Band bottom of a tetragonal array of quantum dots with space group P4/mmm

A particle in the infinite continuum has H = −∇²/(4π²) + V. The cell is spanned by perpendicular vectors of lengths 1, 1 and 0.8. With centres in fractional coordinates, V = −0.2 in a ball of radius 0.28 centred at (1/2, 1/2, 1/2); and V = 0 elsewhere. Bound its least energy E₀.

Bounds are rounded outwards (lower ones down, upper ones up), and each term in a sum's upper bound is rounded up. Percentage widths come from the printed numbers.

The balls fill f = (4π/3)×0.28³/0.8 ≈ 0.1149404 of the cell. So ⟨V⟩ ≈ −0.0229881, its variance is σ² ≈ 0.004069, and −0.2 ≤ E₀ ≤ −0.02298. Wave vectors are listed in the reciprocal basis, so exp(2πi G·r) is periodic for integers G = (h, j, l), and |G|² = h² + j² + 1.5625l². The ground state is periodic, and every wave but the constant has kinetic energy t = |G|² ≥ 1. Temple's bound is ⟨V⟩ − σ²/(1 − 0.2 − ⟨V⟩) ≥ −0.02794. Capping all those t at 1 lowers H to 1 + V minus the projector on the constant. So E is a lower bound if 1 + V − E is positive, with harmonic mean at least 1. At E = −0.02778 that mean is 1/(0.1149404/0.82778 + 0.8850596/1.02778) ≈ 1.000009.

The Fourier coefficients are V(G) = V f F S, where F = 3(sin x − x cos x)/x³ at x = 2π|G| × radius, and S is the mean of exp(−2πi G·r) over the centres. Let w sum |V(G)|² over a set of equivalent G, so that by Parseval the w total σ². Off the constant, H ≥ t − 0.2, so by the Schur complement any E below 0.8 with Σ w/(t − 0.2 − E) ≤ ⟨V⟩ − E is a lower bound. Try E = −0.02545, with F and w calculated from unrounded values:

G | count | t | x | F | S | w | w/(t − 0.17455) ≤
(1, 0, 0) | 4 | 1 | 1.76 | 0.723 | −1 | 0.001104 | 0.001338
(0, 0, 1) | 2 | 1.5625 | 2.20 | 0.593 | −1 | 0.0003715 | 0.000268
(1, 1, 0) | 4 | 2 | 2.49 | 0.503 | 1 | 0.0005352 | 0.000294
(1, 0, 1) | 8 | 2.5625 | 2.82 | 0.401 | 1 | 0.0006810 | 0.000286
(1, 1, 1) | 8 | 3.5625 | 3.32 | 0.253 | −1 | 0.0002709 | 0.000080
(2, 0, 0) | 4 | 4 | 3.52 | 0.200 | 1 | 8.45×10⁻⁵ | 0.000023
(2, 1, 0) | 8 | 5 | 3.93 | 0.101 | −1 | 4.32×10⁻⁵ | 0.000009
(2, 0, 1) | 8 | 5.5625 | 4.15 | 0.058 | −1 | 1.40×10⁻⁵ | 0.000003

The remaining 0.000965, or 24% of σ², has t ≥ 6.25 and adds at most 0.000159. The total, 0.002460, is under ⟨V⟩ − E ≥ 0.002461, so E₀ ≥ −0.02545, which beats −0.02778.

In real space, cut out a ball of radius 0.4 around each dot, with a free (Neumann) wall, which can only lower the energy. These don't overlap, and H ≥ 0 between them. At E = −0.07073 the radial solution sin(qr)/r has q ≈ 2.259, no node, and u′/u ≈ −0.4895 at r = 0.28. The outer solution, with decay rate 1.671 and no slope at the wall, has the lower value −0.4898 there. Joined, they make a positive u with Hu ≥ Eu, so E₀ ≥ −0.07073, which is no better than −0.02545.

Now keep all waves below t = Λ, and write [g] for a function's matrix in them. Schur's bound subtracts ([V²] − [V]²)/(Λ − 0.2 − E) from [V]. Capping the kinetic energy at Λ replaces [V] by [1/(Λ + V − E)]⁻¹ − Λ + E, since a positive g is at least [1/g]⁻¹. Either way, E is a lower bound if t plus that matrix has no eigenvalue below E.

waves | Λ | Ritz (upper) | Schur | capped | width/(⟨V⟩ − E₀) | time
1 | 1 | −0.0229 | −0.0280 | −0.0278 | 224% | 4 ms
19 | 3.56 | −0.02499 | −0.02547 | −0.02546 | 21% | 5 ms
47 | 6.25 | −0.02513 | −0.02531 | −0.02531 | 8.2% | 9 ms
153 | 13 | −0.025163 | −0.025224 | −0.025223 | 2.7% | 47 ms
395 | 24.25 | −0.025174 | −0.025200 | −0.025200 | 1.2% | 0.3 s
1011 | 45 | −0.0251800 | −0.0251897 | −0.0251897 | 0.44% | 3.3 s

So −0.0251897 ≤ E₀ ≤ −0.0251800. The table's percentages take ⟨V⟩ − E₀ as 0.0021919. From 153 waves on, the width falls about as Λ^−1.5. The Ritz state has kinetic energy 0.0024, and 14% of its weight in the balls, which fill 11%.

Second-order perturbation theory has Σw/t ≈ 0.001104 + 0.000238 + 0.000268 + 0.000266 + 0.000076 + 0.000021 + 0.000009 + 0.000003, plus at most 0.000155. Its energy, in [−0.02513, −0.02497], is provably too high.

At other strengths:

V scaled by | ⟨V⟩ | capped, one wave | E₀ from 395 waves
−1 | 0.02299 | 0.01947 | [0.021095, 0.021116]
0.25 | −0.00575 | −0.00602 | [−0.005878, −0.005875]
1 | −0.02299 | −0.02778 | [−0.025200, −0.025174]
4 | −0.09195 | −0.21930 | [−0.13742, −0.13685]